Three bosons on a ring with a lattice of three wells

Three bosons (ħ = m = 1) move in the continuum on a ring of circumference 12, with −6 ≤ x ≤ 6, in the potential v(x) = −2 cos(πx/2). They have the softened dipolar repulsion w(r) = 0.5/(r² + 1)^(3/2) along the chord r = (12/π)|sin(πΔx/12)|. E is the lowest level without flux. What does a flux Φ of half a quantum do?

Bounds, including those on w and one-particle levels, are rounded outwards (lower ones down, upper ones up). Tabulated gaps come from the printed numbers.

The lowest one-particle levels are:
Φ | orbital | free wavenumber | energy to first order in v | certified at least
0 | 1 | 0 | 0 + 0 | −0.9796
0 | 2, 3 | ±(1/6)π | 0.1371 + 0 ± 0 | −0.9705, −0.9705
½ | 1, 2 | ±(1/12)π | 0.0343 + 0 ± 0 | −0.9766, −0.9766
Dropping w gives E ≥ −3 × 0.9796 = −2.9388, and w ≥ w(12/π) ≥ 0.008 for each of three pairs raises that to −2.9148.

A preliminary trial state gives E ≤ −2.87. Bazley's inequality w ≥ P[P(w + c)⁻¹P]⁻¹P − c holds for any projection P and shift c > 0. If P keeps the orbital products with energy under the cutoff −2.87 + 3c, all others stay at or above −2.87, and a finite matrix gives the bound. Projected singly, the pairs in the orbitals (1,1,1), even or odd under exchange, would trade means for harmonic means:
pair | number | ⟨w⟩ | 1/⟨1/(w + 0.5)⟩ − 0.5
(1,1) even | 3 | 0.121 | 0.085
First order is about −2.9388 + 3 × 0.121 ≈ −2.576. The cutoff −1.37 keeps ten states and gives −2.880.

Rayleigh–Ritz gives upper bounds, and gaps are relative to w's effect, 0.0595.
c | cutoff | states | lower | upper | gap | time
0.5 | −1.37 | 10 | −2.87951 | −2.87923 | 0.47% | 50 ms
1.5 | 1.63 | 64 | −2.879268 | −2.879255 | 0.022% | 60 ms
3 | 6.13 | 264 | −2.8792602 | −2.8792583 | 0.0032% | 0.11 s
So −2.8792602 ≤ E ≤ −2.8792583. Even without w, the enclosures of the orbital energies would leave a gap of 1.3×10⁻⁶.

The same method encloses the other state.
state | bound without w | main orbitals and weight | lower | upper | minus E
lowest level at Φ = ½ | −2.9298 | degenerate | −2.8792454 | −2.8792357 | [0.0000129, 0.0000245]
The flux raises the ground state by between 0.0000129 and 0.0000245.

Other repulsions give:
w | ground state at Φ = 0 | at Φ = ½ | shift
0.05/(r² + 1)^(3/2) | [−2.92047, −2.92046] | [−2.91886, −2.91885] | [0.00160, 0.00162]
0.125/(r² + 1)^(3/2) | [−2.91159, −2.91158] | [−2.91128, −2.91127] | [0.00030, 0.00032]
0.25/(r² + 1)^(3/2) | [−2.90040, −2.90039] | [−2.90032, −2.90031] | [0.00007, 0.00009]
0.75/(r² + 1)^(3/2) | [−2.85840, −2.85839] | [−2.85839, −2.85838] | [0.00000, 0.00002]